Two-sided bounds on the π ionization energies of 1,2,4,5-tetrazine

1,2,4,5-Tetrazine, C₂H₂N₄, is the planar ring N–N–CH–N–N–CH, numbered 1 to 6 in that order. The ring atoms lie on a circle in the yz plane, with z pointing from its centre to the middle of N1–N2 and numbers increasing from +z towards +y, and outside bonds are radial. Its bonds, and their symmetric copies, are N1–N2 = 1.31, N2–C3 = 1.33 and C–H = 1.09 Å. Ĥ is the Coulomb Hamiltonian of 6 π electrons (36 more are frozen) in 6 orbitals: π₁² π₂² π₃² of Hartree–Fock (RHF) in cc-pVDZ, and the 3 virtual π combinations closest to the STO-3G space. Its rounded integrals define a finite-basis problem, not the continuum one. Energies are in eV, with totals counted from E(RHF) = −294.611 Eh. The Fock levels are π₁ −17.55, π₂ −13.30, π₃ −11.85 (31% each on C3 and C6), π₄ 3.06, π₅ 4.47 (35% each on C3 and C6) and π₆ 10.15 (19% each on C3 and C6). Percentages are uncertified weights of orbitals on atoms and, below, of vectors in excitations i → a of the RHF determinant (only the largest are listed).

ψ is the lowest of 52 ¹Ag states (in D₂h). Bound the vertical ionization energies I₁ ≤ I₂ ≤ …, counted within each symmetry, to ²B₁g, ²B₂g and ²B₃u states of C₂H₂N₄⁺ in the same orbitals, with trial spaces of up to n + 1 holes and n particles (1h, 2h1p, …) and sharp floors under higher levels. Bounds are rounded outwards. Widths are taken from the printed bounds; other table entries, intermediate steps and diagnostics use unrounded values.

As exceptions, the intervals for I + ε and comparisons between bounds come from the printed numbers. In the tables, the Ritz value θ₁ is an upper bound, and so is rounded up.

A converged Temple bound fixes ψ's energy at −2.4241. Counted from there, Ritz values θ_j are upper bounds on I_j. Let W be the Gram matrix of their residuals, with W₁₁ = σ₁². Let β_m be level m + 1, rounded down after an untimed diagonalization and proved by a Cholesky factorization, so that I_(m+1) ≥ β_m. If θ_m < β_m, the eigenvalues of the m×m matrix θ_j δ_jk − W_jk/√((β_m − θ_j)(β_m − θ_k)) are lower bounds on I₁ to I_m (Lehmann; Temple for m = 1).

²B₁g has 54 states, beginning with 90% π₃ hole, 38% π₃² → π₆, 31% π₁ π₂ → π₄ and 51% π₁ π₃ → π₅, and β₁ = 22.41, β₂ = 23.36 and β₃ = 25.27. The bare π₃ hole has θ = 11.855 + 2.424, and 25% of its variance is from 2h1p terms; its largest part is 18% π₁ π₂ π₃ → π₄ π₆. At 4h3p, θ₁ = 12.180, θ₂ = 22.490, W₁₁ = 1.354, W₂₂ = 2.795 and |W₁₂| = 0.5086. Temple gives I₁ ≥ 12.180 − 1.354/(22.41 − 12.180) ≈ 12.04. For m = 2 the diagonal is 12.180 − 1.354/11.180 = 12.06 and 22.490 − 2.795/0.870 = 19.28, and the coupling 0.5086/√(11.180×0.870) = 0.163, so I₁ ≥ 12.05 and I₂ ≥ 19.28.
space | size | ms | θ₁ | σ₁ | I₁ ≥ (m = 1) | I₁ ≥ (m = 2) | I₁ ≥ (m = 3) | I₂ without β₁
1h | 1 | 0.1 | 14.28 | 6.66 | 8.83 | – | – | –
2h1p | 8 | 0.2 | 13.56 | 5.74 | 9.83 | – | – | ≤ 26.20
3h2p | 27 | 0.3 | 12.24 | 1.83 | 11.90 | −104 | 11.95 | [13.68, 23.23]
4h3p | 46 | 0.2 | 12.19 | 1.16 | 12.04 | 12.05 | 12.07 | [20.67, 22.49]
5h4p | 53 | 0.3 | 12.1528 | 0.0728 | 12.1522 | 12.1523 | 12.1523 | [22.361, 22.414]
At 3h2p, m = 2 is 340 times looser than Temple.

²B₂g has 51 states, beginning with 87% π₂ hole, 36% π₁ π₃ → π₄, 33% π₂ π₃ → π₆ and 33% π₂ π₃ → π₆, and β₁ = 22.85, β₂ = 23.89 and β₃ = 25.26. The bare π₂ hole has θ = 13.301 + 2.424, and 34% of its variance is from 2h1p terms; its largest part is 16% π₁ π₃ → π₄. At 2h1p, Temple gives I₁ ≥ 14.579 − 5.517²/(22.85 − 14.579) ≈ 10.89.
space | size | ms | θ₁ | σ₁ | I₁ ≥ (m = 1) | I₁ ≥ (m = 2) | I₁ ≥ (m = 3)
1h | 1 | <0.1 | 15.73 | 6.85 | 9.13 | – | –
2h1p | 7 | 0.2 | 14.58 | 5.52 | 10.89 | – | –
3h2p | 26 | 0.2 | 13.43 | 2.05 | 12.97 | −11.65 | −1.99
4h3p | 44 | 0.3 | 13.338 | 1.08 | 13.214 | 13.226 | 13.239
At 4h3p, m = 3 is 1.3 times as tight as Temple. At 3h2p, m = 2 is 55 times looser than Temple.

²B₃u has 54 states, beginning with 66% π₁ hole, 61% π₃² → π₅, 40% π₂ π₃ → π₄ and 38% π₂ π₃ → π₄, and β₁ = 18.76, β₂ = 21.05 and β₃ = 22.52. The bare π₁ hole has θ = 17.555 + 2.424, and 29% of its variance is from 2h1p terms; its largest part is 18% π₁ π₂ π₃ → π₄ π₅. At 3h2p, Temple gives I₁ ≥ 16.159 − 2.281²/(18.76 − 16.159) ≈ 14.15.
space | size | ms | θ₁ | σ₁ | I₁ ≥ (m = 1) | I₁ ≥ (m = 2) | I₁ ≥ (m = 3)
1h | 1 | <0.1 | 19.98 | 7.35 | – | – | –
2h1p | 8 | 0.1 | 17.64 | 5.84 | −12.68 | −45.42 | –
3h2p | 27 | 0.2 | 16.16 | 2.28 | 14.15 | 2.36 | 7.42
4h3p | 46 | 0.4 | 16.05 | 1.24 | 15.47 | 15.73 | 15.80
5h4p | 53 | 0.3 | 16.0114 | 0.112 | 16.0067 | 16.0086 | 16.0093
At 4h3p, m = 3 is 2.3 times as tight as Temple. At 3h2p, m = 2 is 6.9 times looser than Temple.

The best bounds, including those from β, compare with Koopmans' theorem (ε is the Fock level, as rounded) as follows, for the distinct tabulated levels enclosed to within 2 eV:
state | largest part | I | width/I | Koopmans' −ε | I + ε
1 ²B₁g | 90% π₃ hole | [12.1523, 12.1528] | 0.0041% | 11.85 | [0.3023, 0.3028]
1 ²B₂g | 87% π₂ hole | [13.239, 13.338] | 0.75% | 13.30 | [−0.061, 0.038]
1 ²B₃u | 66% π₁ hole | [16.0093, 16.0114] | 0.013% | 17.55 | [−1.5407, −1.5386]
2 ²B₁g | 38% π₃² → π₆ | [22.41, 22.414] | 0.018% | – | –